A sum of squares for a Kitaev–Γ model on an infinite comb

Each site has a spin ½ with Pauli matrices X, Y, Z, and a string is a product of these. H is the sum of h over all shifts of the site numbers by multiples of 2. Enclose the ground-state energy per cell, e₀, for
  (a) h = −X₁X₂ + 3Z₁Z₃ + 2Y₁Z₂ + 2Z₁Y₂ − X₁Y₃ − Y₁X₃
  (b) h = 4X₁X₂ + 2Z₁Z₃ + 2Y₁Z₂ + 2Z₁Y₂ + X₁Y₃ + Y₁X₃

Bounds are rounded outwards (lower ones down, upper ones up). Unless stated otherwise, percentages come from the rounded numbers as printed.

(a) Giving each term its own lowest eigenvalue, e₀ ≥ −10. The aim is to write the energy as a constant plus squares A†A, whose means cannot be negative. H is unchanged by shifts. Average the ground state over them, and write ≃ between operators that then have equal means. In A†A, two strings with real coefficients leave a cross term only if they commute, and a relative factor i reverses that. Take
  A₁ = 8 − 2X₃X₄ + Z₃Z₅ + 2Y₃Z₄ + 4Z₃Y₄ − X₃Y₅ − Y₃X₅ + 2iX₁Z₂Z₃ + iX₃Y₄X₅ + iX₃Z₄Z₅ − iY₃Y₄Y₅
    A₁†A₁ = 98 − 16X₃X₄ + 24Z₃Z₅ + 14Y₃Z₄ + 52Z₃Y₄ − 26X₃Y₅ − 26Y₃X₅ + 2X₄Y₅ − 8X₁Z₂Y₃X₄ + 2Z₄X₅ − 8X₁Z₂X₃Z₄ − 4X₁Z₂Y₃Y₅ + 4X₁Z₂X₃X₅ ≃ 98 − 16X₁X₂ + 24Z₁Z₃ + 14Y₁Z₂ + 52Z₁Y₂ − 26X₁Y₃ − 26Y₁X₃ + 2X₂Y₃ − 8X₁Z₂Y₃X₄ + 2Z₂X₃ − 8X₁Z₂X₃Z₄ − 4X₁Z₂Y₃Y₅ + 4X₁Z₂X₃X₅
  A₂ = 8Z₁ + 10Z₃ − 4iX₁Z₂ − 2iY₃X₄ − 2iX₃Z₄ + iX₃X₅ − iY₃Y₅
    A₂†A₂ = 190 + 160Z₁Z₃ + 64Y₁Z₂ − 40X₃X₄ + 40Y₃Z₄ − 20Y₃X₅ − 20X₃Y₅ + 16X₁Z₂Y₃X₄ + 16X₁Z₂X₃Z₄ − 8X₁Z₂X₃X₅ + 8X₁Z₂Y₃Y₅ − 8Z₃Y₄ + 4X₄Y₅ − 4Z₄X₅ + 2Z₃Z₅ ≃ 190 + 162Z₁Z₃ + 104Y₁Z₂ − 40X₁X₂ − 20Y₁X₃ − 20X₁Y₃ + 16X₁Z₂Y₃X₄ + 16X₁Z₂X₃Z₄ − 8X₁Z₂X₃X₅ + 8X₁Z₂Y₃Y₅ − 8Z₁Y₂ + 4X₂Y₃ − 4Z₂X₃
Let W = 2A₁†A₁ + A₂†A₂, and compare it with the energy term by term:
operator | coefficient in W | in 72h
X₁X₂ | 2·(−16) − 40 = −72 | −72
Z₁Z₃ | 2·24 + 162 = 210 | 216
Y₁Z₂ | 2·14 + 104 = 132 | 144
Z₁Y₂ | 2·52 − 8 = 96 | 144
X₁Y₃ | 2·(−26) − 20 = −72 | −72
Y₁X₃ | 2·(−26) − 20 = −72 | −72
X₂Y₃ | 2·2 + 4 = 8 | 0
X₁Z₂Y₃X₄ | 2·(−8) + 16 = 0 | 0
Z₂X₃ | 2·2 − 4 = 0 | 0
X₁Z₂X₃Z₄ | 2·(−8) + 16 = 0 | 0
X₁Z₂Y₃Y₅ | 2·(−4) + 8 = 0 | 0
X₁Z₂X₃X₅ | 2·4 − 8 = 0 | 0
1 | 2·98 + 190 = 386 | 0
So 72h ≃ W − 386 + 6Z₁Z₃ + 12Y₁Z₂ + 48Z₁Y₂ − 8X₂Y₃. As ⟨W⟩ ≥ 0 and no string's mean exceeds 1 in size, e₀ ≥ (−386 − 6 − 12 − 48 − 8)/72 = −115/18 ≥ −6.3889.

For an upper bound, take these blocks side by side (unnormalized, with Z = 1 on ↑), repeated every four sites:
  i|↑↑⟩ + |↑↓⟩ + 4|↓↑⟩ + 4i|↓↓⟩ on sites 1 and 2, with ⟨X₁⟩ = ⟨Y₁⟩ = 0, ⟨Z₁⟩ = −15/17, ⟨X₁X₂⟩ = 8/17, ⟨Y₁Z₂⟩ = −8/17, ⟨Z₁Y₂⟩ = −1
  4|↑↑⟩ − 4i|↑↓⟩ − i|↓↑⟩ + |↓↓⟩ on sites 3 and 4, with ⟨X₃⟩ = ⟨Y₃⟩ = 0, ⟨Z₃⟩ = 15/17, ⟨X₃X₄⟩ = 8/17, ⟨Y₃Z₄⟩ = −8/17, ⟨Z₃Y₄⟩ = −1
A term's mean is the product of its parts' means in the blocks. The terms of h and of its shift by 2 give e₀ ≤ [−8/17 + 3·(−15/17)·(15/17) + 2·(−8/17) + 2·(−1) − 8/17 + 3·(15/17)·(−15/17) + 2·(−8/17) + 2·(−1)]/2 = −1661/289 ≤ −5.7474.

Hence −6.3889 ≤ e₀ ≤ −5.7474, a gap of 11% of the trial energy's depth below the spectrum's mean (at 0). A ring of 12 sites gives −5.900 (uncertified). Of the unrounded lower bound's slack in that ring, in shares rounded to add up, the squares in turn hold 33%, 27%, and the leftover terms 40%.

(b) Term by term, e₀ ≥ −12. Average as before. Take
  A₁ = 4 + 5Z₁Z₃ + 3X₁Y₃ + 9Y₁X₃ + 3iZ₁X₃Z₄ − 4iX₁X₃Y₄ + 3Y₁X₄
    A₁†A₁ = 165 + 94Z₁Z₃ + 114X₁Y₃ + 102Y₁X₃ − 30Y₃Z₄ − 24Z₃Y₄ − 54X₁Z₄ − 72Z₁Y₄ + 54X₃X₄ ≃ 165 + 94Z₁Z₃ + 114X₁Y₃ + 102Y₁X₃ − 30Y₁Z₂ − 24Z₁Y₂ − 54X₁Z₄ − 72Z₁Y₄ + 54X₁X₂
  A₂ = 3X₁X₂ − 7Z₁Z₃ + 2Z₁Y₂ − 8iY₁X₂Z₃ − iY₃X₄Z₅ + 3X₂Y₃
    A₂†A₂ = 136 + 12Y₁Z₂ + 48Z₁Z₃ + 18X₁Y₃ − 28Y₂Z₃ + 112X₁X₂ + 14Z₁X₃X₄Z₅ + 48Y₁X₃
  A₃ = 6 + 5X₃X₄ + Z₃Z₅ + 2Y₃Z₄ + 3Z₃Y₄ + iX₁Z₃X₄ − 2iZ₁Y₃X₄
    A₃†A₃ = 80 + 72X₃X₄ + 12Z₃Z₅ + 54Y₃Z₄ + 56Z₃Y₄ + 10X₁Y₃ + 20Z₁Z₃ + 6Y₄Z₅ − 4Z₁X₃X₄Z₅ + 8Z₁Y₄ + 6X₁Z₄ + 4Y₁X₃ ≃ 80 + 72X₁X₂ + 32Z₁Z₃ + 54Y₁Z₂ + 56Z₁Y₂ + 10X₁Y₃ + 6Y₂Z₃ − 4Z₁X₃X₄Z₅ + 8Z₁Y₄ + 6X₁Z₄ + 4Y₁X₃
Let W = A₁†A₁ + 2A₂†A₂ + 9A₃†A₃:
operator | in W | in 240h
X₁X₂ | 54 + 2·112 + 9·72 = 926 | 960
Z₁Z₃ | 94 + 2·48 + 9·32 = 478 | 480
Y₁Z₂ | −30 + 2·12 + 9·54 = 480 | 480
Z₁Y₂ | −24 + 9·56 = 480 | 480
X₁Y₃ | 114 + 2·18 + 9·10 = 240 | 240
Y₁X₃ | 102 + 2·48 + 9·4 = 234 | 240
X₁Z₄ | −54 + 9·6 = 0 | 0
Z₁Y₄ | −72 + 9·8 = 0 | 0
Y₂Z₃ | 2·(−28) + 9·6 = −2 | 0
Z₁X₃X₄Z₅ | 2·14 + 9·(−4) = −8 | 0
1 | 165 + 2·136 + 9·80 = 1157 | 0
So 240h ≃ W − 1157 + 34X₁X₂ + 2Z₁Z₃ + 6Y₁X₃ + 2Y₂Z₃ + 8Z₁X₃X₄Z₅. Thus e₀ ≥ (−1157 − 34 − 2 − 6 − 2 − 8)/240 = −5.0375.

For an upper bound, take the state, repeated every two sites:
  7|↑↑⟩ + (−5 + i)|↑↓⟩ + (6 − 4i)|↓↑⟩ + (−5 + 2i)|↓↓⟩ on sites 1 and 2, with ⟨X₁⟩ = 23/26, ⟨Y₁⟩ = −11/26, ⟨Z₁⟩ = −1/26, ⟨X₁X₂⟩ = −23/26, ⟨Y₁Z₂⟩ = −23/78, ⟨Z₁Y₂⟩ = 5/26
This gives ⟨h⟩ = 4·(−23/26) + 2·(−1/26)·(−1/26) + 2·(−23/78) + 2·(5/26) + (23/26)·(−11/26) + (−11/26)·(23/26) = −2276/507 ≤ −4.4891.

Hence −5.0375 ≤ e₀ ≤ −4.4891, a gap of 12% of the trial energy's depth below the spectrum's mean (at 0). A ring of 12 sites gives −4.632. The squares hold 27%, 29%, 18%, and the leftover terms 26%.